Weighted Anderson clusters for the spin-(½, ½, 3/2) Heisenberg triangular tube

Each cell n ∈ ℤ has spins aₙ, bₙ and cₙ of lengths ½, ½ and 3/2 (ħ = 1), and

H = Σₙ [aₙ·aₙ₊₁ + bₙ·bₙ₊₁ + cₙ·cₙ₊₁ + 0.5 (aₙ·bₙ + bₙ·cₙ + aₙ·cₙ)].

Bound the ground-state energy per cell, e, by sharing each coupling among its copies in a finite cluster, equally and then optimally.

Gaps come from the printed, rounded bounds.

If the translates of K add up to H, then e is at least K's lowest level. All bounds are verified and rounded outwards. On the consecutive sites a₁, b₁, c₁, a₂, b₂, c₂, a₃, b₃ (written a₁…b₃), equal shares give

K = (1/2) (a₁·a₂ + a₂·a₃ + b₁·b₂ + b₂·b₃) + c₁·c₂ + (1/6) (a₁·b₁ + a₂·b₂ + a₃·b₃) + (1/4) (b₁·c₁ + b₂·c₂ + a₁·c₁ + a₂·c₂).

The lowest sectors of K begin at −5.067 for total spin 0 (20 multiplets), −5.006 for 1 (49), −4.283 for 2 (55) and −3.390 for 3 (42). So e ≥ −5.067.

The lowest multiplet has ⟨a₁·a₂⟩ = −0.58 and ⟨a₂·a₃⟩ = −0.32; ⟨b₁·b₂⟩ = −0.58 and ⟨b₂·b₃⟩ = −0.32; ⟨a₁·b₁⟩ = −0.13, ⟨a₂·b₂⟩ = −0.04 and ⟨a₃·b₃⟩ = −0.54; ⟨b₁·c₁⟩ = −0.412 and ⟨b₂·c₂⟩ = −0.428; ⟨a₁·c₁⟩ = −0.412 and ⟨a₂·c₂⟩ = −0.428. To first order, moving part of a positive coupling to a copy with a higher mean raises the level, though the joint optimum need not follow this for every copy. Optimizing and rounding gives

K = 0.5 a₁·a₂ + 0.5 a₂·a₃ + 0.5 b₁·b₂ + 0.5 b₂·b₃ + c₁·c₂ + 0.15 a₁·b₁ + 0.35 a₂·b₂ + 0.15 b₁·c₁ + 0.35 b₂·c₂ + 0.15 a₁·c₁ + 0.35 a₂·c₂.

The lowest sectors of K begin at −5.0093 for total spin 0, −5.008 for 1, −4.333 for 2 and −3.482 for 3. So e ≥ −5.010. This cluster's −5.007 in the table below uses the shares before rounding.

Matrix-product states of bond dimension χ give e ≤ −3.834 (χ = 2), −3.974 (χ = 4), −4.126 (χ = 8), −4.167 (χ = 16), −4.182 (χ = 32) and −4.185 (χ = 48). For 8 of the 15 clusters tried, picked by their results, the table has the lower bound with equal shares, that level's total spin, and the bound with optimized shares. A gap is the distance to −4.185 as a fraction of |e| ≈ 4.185.

cluster | spins | states | equal shares | total spin | gap | optimized | gap | time
a₁…c₂ | 6 | 256 | −5.483 | 0 | 31% | −5.483 | 31% | 0.01 s
c₁…c₃ | 7 | 1024 | −4.782 | 3/2 | 14% | −4.772 | 14% | 0.08 s
a₁…b₃ | 8 | 1024 | −5.067 | 0 | 21% | −5.007 | 20% | 0.07 s
b₁…c₃ | 8 | 2048 | −4.695 | 1 | 12% | −4.608 | 10% | 0.2 s
c₁…a₄ | 8 | 2048 | −4.624 | 2 | 10% | −4.618 | 10% | 0.2 s
c₁…b₄ | 9 | 4096 | −4.454 | 5/2 | 6.4% | −4.431 | 5.9% | 0.2 s
c₁…c₄ | 10 | 16384 | −4.498 | 1 | 7.5% | −4.393 | 5.0% | 0.8 s
a₁…b₄ | 11 | 16384 | −4.497 | 3/2 | 7.5% | −4.406 | 5.3% | 1 s

So −4.393 ≤ e ≤ −4.185. The lower bound comes from the row c₁…c₄, by a separate certificate that is not printed. On b₁…c₃ optimizing gains 0.087. With the rest kept equal, reweighting bₙ·bₙ₊₁ and cₙ·cₙ₊₁ alone recovers 0.8% of the unrounded gain; aₙ·bₙ, bₙ·cₙ and aₙ·cₙ alone, over 99.9% (separate gains need not add up).

On c₁…c₄, the rounded shares below, listed from left to right, prove e ≥ −4.394. This cluster's −4.393 in the table above uses the shares before rounding. At the optimum, some state of the lowest level gives all copies of a term one mean. The means are uncertified.

term | copies' means at equal shares | new shares | common mean at the optimum | trial state
aₙ·aₙ₊₁ | −0.48, −0.45 | 0.51, 0.49 | −0.446 | −0.400
bₙ·bₙ₊₁ | −0.48, −0.45 | 0.51, 0.49 | −0.446 | −0.400
cₙ·cₙ₊₁ | −3.09, −2.59, −3.07 | 0.22, 0.5, 0.28 | −2.881 | −2.725
aₙ·bₙ | 0.14, 0.07, 0.16 | 0.29, 0.12, 0.09 | 0.097 | 0.144
bₙ·cₙ | −0.69, −0.58, −0.84 | 0.13, 0.37, 0 | −0.669 | −0.732
aₙ·cₙ | −0.69, −0.58, −0.84 | 0.13, 0.37, 0 | −0.669 | −0.732

Periodic rings have the uncertified energies per cell −2.8710 for 3 cells (above [−4.393, −4.185]) and −4.3746 for 4 (inside).

With coupling J on aₙ·bₙ, bₙ·cₙ and aₙ·cₙ, the cluster a₁…b₃ has these rounded best shares. The upper bounds use χ ≤ 16.

J | equal-share bound | shares of aₙ·aₙ₊₁ | bₙ·bₙ₊₁ | aₙ·bₙ | bₙ·cₙ | aₙ·cₙ | e ≥ | e ≤
0.25 | −4.858 | 0.5, 0.5 | 0.5, 0.5 | 0, 0.25, 0 | 0.1, 0.15 | 0.1, 0.15 | −4.824 | −3.866
0.75 | −5.400 | 0.5, 0.5 | 0.5, 0.5 | 0.3, 0.45, 0 | 0.2, 0.55 | 0.2, 0.55 | −5.290 | −4.522
1 | −5.835 | 0.5, 0.5 | 0.5, 0.5 | 0.5, 0.5, 0 | 0.25, 0.75 | 0.25, 0.75 | −5.640 | −4.918
1.5 | −6.863 | 0.4, 0.6 | 0.4, 0.6 | 0.9, 0.5, 0.1 | 0.5, 1 | 0.5, 1 | −6.452 | −5.788